Second-order bounds on the occupation of π₇ in acetanilide

Acetanilide, C₈H₉NO, has the SMILES CC(=O)Nc1ccccc1, whose order numbers its heavy atoms. Its heavy atoms are held planar, with these (x, y, z) in Å and their images under x → −x: C1 (0, 0.48, −3.45), C2 (0, −0.31, −2.15), O3 (0, −1.53, −2.13), N4 (0, 0.48, −1.02), C5 (0, 0.10, 0.34), C6 (0, 1.13, 1.29), C7 (0, 0.84, 2.65), C8 (0, −0.49, 3.09), C9 (0, −1.51, 2.14), C10 (0, −1.23, 0.77), H on C1 (0, −0.22, −4.28), H on C1 (0.89, 1.12, −3.52). The other hydrogens lie on the outer bisectors, with N–H = 1.01 Å and C–H = 1.09 Å. π means odd in x. Ĥ is the Coulomb Hamiltonian of 8 of its 12 valence π electrons (64 electrons in all are frozen) in 8 orbitals: π₃² π₄² π₅² π₆² of Hartree–Fock (RHF) in 6-31G, and the lowest 4 of the 5 virtual π combinations closest to the STO-3G space. Its rounded integrals define a finite-basis problem, not the continuum one. Energies are in Eh, with totals counted from E(RHF) = −437.344 Eh. The Fock levels are π₃ −0.501 (23% on O3), π₄ −0.437, π₅ −0.337, π₆ −0.306 (27% on C8), π₇ 0.208 (27% on C2), π₈ 0.233 (27% on C7), π₉ 0.277 (30% on C2) and π₁₀ 0.462. Percentages are uncertified weights of orbitals on atoms and, below, of vectors in excitations i → a of the RHF determinant (only the largest are listed).

ψ is the lowest of 1764 ¹A′ states (in Cs), and A is the occupation of π₇, the number of electrons in that orbital. Operators are projected on these states. Enclose ⟨A⟩ in ψ with a width quadratic in the error of the trial states φ: the normalized Møller–Plesset wavefunctions through a given order. A sharp floor under the second level may be used. Bounds are rounded outwards. Widths are taken from the printed bounds; other table entries, intermediate steps and diagnostics use unrounded values.

As exceptions, shares of the width and ratios quoted in the text come from the printed numbers. The bound s on the sine of φ's angle to ψ is rounded up.

The one-electron matrix of A has the rounded eigenvalues 0 (×7), 1. Filling the unrounded ones from either end with 4 pairs gives A₋ = 0 ≤ A ≤ A₊ = 2. The second ¹A′ level (42% π₆ → π₈), rounded down, is β = 0.166. A verified Cholesky factorization of Ĥ − β plus a rank-one term proves that only ψ lies below it (this step needs the whole matrix, and is not timed below). Let E and a be the means in φ, r = (Ĥ − E)φ, σ = ‖r‖ and f = (A − a)φ. By Temple and Eckart, the sine of φ's angle to ψ is at most s = σ/√(σ² + (β − E)²).

For x ⊥ φ, subtracting [Ĥ, |x⟩⟨φ| − |φ⟩⟨x|] from A leaves ⟨A⟩ unchanged since ψ is an eigenstate (the hypervirial theorem). In φ, the mean becomes a′ = a − 2⟨r, x⟩ and the spread ρ = ‖f − Kx‖, where K is Ĥ − E projected off φ. Splitting ψ along and across φ then puts ⟨A⟩ between a′ ∓ 2sρ + s²(A∓ − a′ ∓ 2σ‖x‖), and solving Kx ≈ f removes the term linear in s.

Order 6 has E = −0.0756 and σ = 0.005190, so s = 0.005190/√(0.005190² + 0.2416²) ≈ 0.0215. It has a = 0.056722, ‖f‖ = 0.2742 and ⟨r, f⟩ = −0.000386. On f, K has mean 0.74346 and root mean square 0.77733, so the best multiple is x = (0.74346/0.77733²) f = 1.23 f, with ρ = 0.2742×√(1 − (0.74346/0.77733)²) ≈ 0.0801. With x minimizing ρ among m vectors f, Kf, …:
m | ms | ρ | ‖x‖ | a′ | 2sρ | lower | upper
0 | – | 0.274 | 0 | 0.056722 | 0.0118 | 0.044 | 0.070
1 | 5 | 0.0801 | 0.337 | 0.057672 | 0.00344 | 0.0542 | 0.0621
2 | 13 | 0.0330 | 0.397 | 0.058026 | 0.00142 | 0.0565 | 0.0604
4 | 23 | 0.00693 | 0.419 | 0.058125 | 0.000298 | 0.0577 | 0.0594
8 | 34 | 0.000673 | 0.422 | 0.058128 | 2.89×10⁻⁵ | 0.05806 | 0.05906
16 | 51 | 7.74×10⁻⁶ | 0.422 | 0.058125 | 3.33×10⁻⁷ | 0.05809 | 0.05903

At m = 8 the bounds are 0.058128 − 2.89×10⁻⁵ − 0.000461×(0.058 + 0.0044) and 0.058128 + 2.89×10⁻⁵ + 0.000461×(1.942 + 0.0044). The two terms in ρ are then 5.8% of the width, against 91% at m = 0. The last x is 34% π₆² → π₇², 18% π₅ π₆ → π₇ π₈ and 7.1% π₆² → π₇ π₉, and its largest contributions to a′ − a are 0.00021 (π₅ π₆ → π₇ π₈), 0.00016 (π₆² → π₇²) and 9.4×10⁻⁵ (RHF).

Diagonalization gives 0.058151, from which these errors are counted. Each row uses the first m within 15% of its best width, and the last column divides its width by 0.0582, the distance from RHF's 0 to the uncertified true 0.0582 (A₋ or A₊ marks a bound no better than that):
φ | dimension | σ | s | error of a | of the last a′ | width at m = 0 | m used | lower | upper | relative width
RHF | 1 | 0.246 | 0.829 | −0.058 | −0.058 | 1.4 | 0 | A₋ | 1.4 | 24
order 1 | 153 | 0.104 | 0.417 | −0.038 | −0.013 | 0.51 | 2 | A₋ | 0.42 | 7.2
order 2 | 1195 | 0.0560 | 0.230 | −0.022 | −0.0042 | 0.25 | 4 | 0.04 | 0.17 | 2.2
order 3 | 1747 | 0.0317 | 0.131 | −0.012 | −0.0013 | 0.15 | 4 | 0.053 | 0.093 | 0.69
order 4 | 1764 | 0.0178 | 0.0734 | −0.0063 | −0.00038 | 0.088 | 8 | 0.057 | 0.069 | 0.21
order 6 | 1764 | 0.00519 | 0.0215 | −0.0014 | −2.6×10⁻⁵ | 0.026 | 8 | 0.05806 | 0.05906 | 0.017
order 8 | 1764 | 0.00133 | 0.00549 | −0.00020 | −1.2×10⁻⁶ | 0.0062 | 16 | 0.058147 | 0.058209 | 0.0011

For RHF the commutator gains less than 15%. From order 1 to order 8, s falls 76-fold, the plain width 82-fold and the corrected one 6800-fold. The largest changes of occupation from RHF are π₅ −0.075, π₆ −0.068, π₇ +0.058, π₈ +0.076 and π₉ +0.046 (uncertified).